Pair binding on a seven-site cluster with 15 bonds in the repulsive Hubbard model, over a range of U

The seven sites have one orbital each, and the 15 bonds are 1–2–…–7, 1–3, 1–4, 1–5, 2–4, 2–5, 3–5, 4–6, 4–7 and 5–7. The Hamiltonian is H = −t Σ hᵢⱼ + U Σ nᵢ↑nᵢ↓, where hᵢⱼ = Σσ (c†ᵢσ cⱼσ + h.c.) hops along a bond. Here t = 1, so energies are in units of t.

E(N) is the lowest energy of this finite model with N electrons, and Δ = E(6) + E(4) − 2E(5) is negative when a pair binds. What is its sign throughout 2 ≤ U ≤ 4?

Lower bounds are rounded down, intervals where Δ's sign is proved are rounded inwards, and those that contain a change of sign outwards. Percentages come from the printed intervals.

The one-electron levels are −4.519, −1.391, 1 (four times) and 1.910, so five free electrons leave an open shell, with one in the four orbitals at 1. Values on a grid prove nothing in between, but each E is a minimum of functions linear in U, and so is concave. It therefore lies above the chord through any two lower bounds, between their points, and below the straight line ⟨H(U)⟩ of any one trial state, whose slope is that state's number of doubly occupied sites. The lower bounds below come from verified Cholesky factorizations (the numbers of multiplets are 441 for N = 4, 735 for N = 5 and 1225 for N = 6; 2.2 s in all), and the lines from the lowest state at each point, rounded upwards.

U | E(4) ≥ | line above E(4) | E(5) ≥ | line above E(5) | E(6) ≥ | line above E(6)
2 | −10.8277 | −11.6445 + 0.4085U | −9.4124 | −10.592 + 0.5899U | −7.9920 | −9.4923 + 0.7503U
2.2 | −10.7475 | −11.6132 + 0.3936U | −9.2965 | −10.5491 + 0.5695U | −7.8449 | −9.4307 + 0.7209U
2.3 | −10.7085 | −11.5969 + 0.3864U | −9.2400 | −10.5267 + 0.5595U | −7.7735 | −9.3985 + 0.7066U
2.5 | −10.6326 | −11.5633 + 0.3724U | −9.1301 | −10.4798 + 0.54U | −7.6350 | −9.3317 + 0.6788U
2.75 | −10.5417 | −11.5196 + 0.3557U | −8.9981 | −10.4181 + 0.5165U | −7.4695 | −9.2441 + 0.6454U
3 | −10.4548 | −11.4742 + 0.3399U | −8.8772 | −10.2824 + 0.4685U | −7.3122 | −9.1527 + 0.6136U
3.3 | −10.3555 | −11.418 + 0.3221U | −8.7409 | −10.1945 + 0.4406U | −7.1336 | −9.0392 + 0.5775U
3.5 | −10.2922 | −11.3798 + 0.3108U | −8.6545 | −10.1349 + 0.423U | −7.0204 | −8.9616 + 0.5547U
4 | −10.1435 | −11.2823 + 0.2848U | −8.4533 | −9.9839 + 0.3827U | −6.7565 | −8.7638 + 0.5019U

The lines above the mean of E(4) and E(6) from U = 3 and 3.3 meet at U ≈ 3.14842, at a height of −8.8124. The rival chord, under E(5), is at −8.8098 there and clears both ends too, so Δ < 0 on that whole interval. Between U = 4 and 3.5, the chord under the mean of E(4) and E(6) minus the line −9.9839 + 0.3827U above E(5) goes from 0.0031 to −0.01185, which gives Δ > 0 from 4 down to 3.90. Between U = 3.5 and 4, the chord under E(5) minus the line −10.1707 + 0.43275U above the mean of E(4) and E(6) goes from 0.001575 to −0.0136, which gives Δ < 0 from 3.5 up to 3.55. The points were chosen one at a time, each near the middle of a stretch that was still open, skipping any where Δ is numerically near 0 at both ends. Using every interval's chords and the lines from its two ends, they decide this much:

point added | proved | share of the range left open
2 and 4 | Δ > 0 on (2, 2.02) and (3.97, 4) | 98%
3 | Δ > 0 on (2, 2.03) and (3.94, 4); Δ < 0 on (2.9, 3.11) | 85%
2.5 | Δ > 0 on (2, 2.06) and (3.94, 4); Δ < 0 on (2.42, 2.67) and (2.8, 3.11) | 66%
3.5 | Δ > 0 on (2, 2.06) and (3.9, 4); Δ < 0 on (2.42, 2.67), (2.8, 3.19) and (3.38, 3.55) | 52%
2.2 | Δ > 0 on (2, 2.2) and (3.9, 4); Δ < 0 on (2.39, 2.67), (2.8, 3.19) and (3.38, 3.55) | 43%
3.3 | Δ > 0 on (2, 2.2) and (3.9, 4); Δ < 0 on (2.39, 2.67) and (2.8, 3.55) | 34%
2.3 | Δ > 0 on (2, 2.2) and (3.9, 4); Δ < 0 on (2.26, 2.67) and (2.8, 3.55) | 27%
2.75 | Δ > 0 on (2, 2.2) and (3.9, 4); Δ < 0 on (2.26, 3.55) | 21%

Δ changes sign somewhere in 2.20 ≤ U ≤ 2.26. Δ changes sign somewhere in 3.55 ≤ U ≤ 3.90. Repulsion alone thus binds a pair here: at U = 2.75, two copies of the cluster gain at least 0.0144 (in units of t) by holding 4 and 6 electrons instead of 5 each.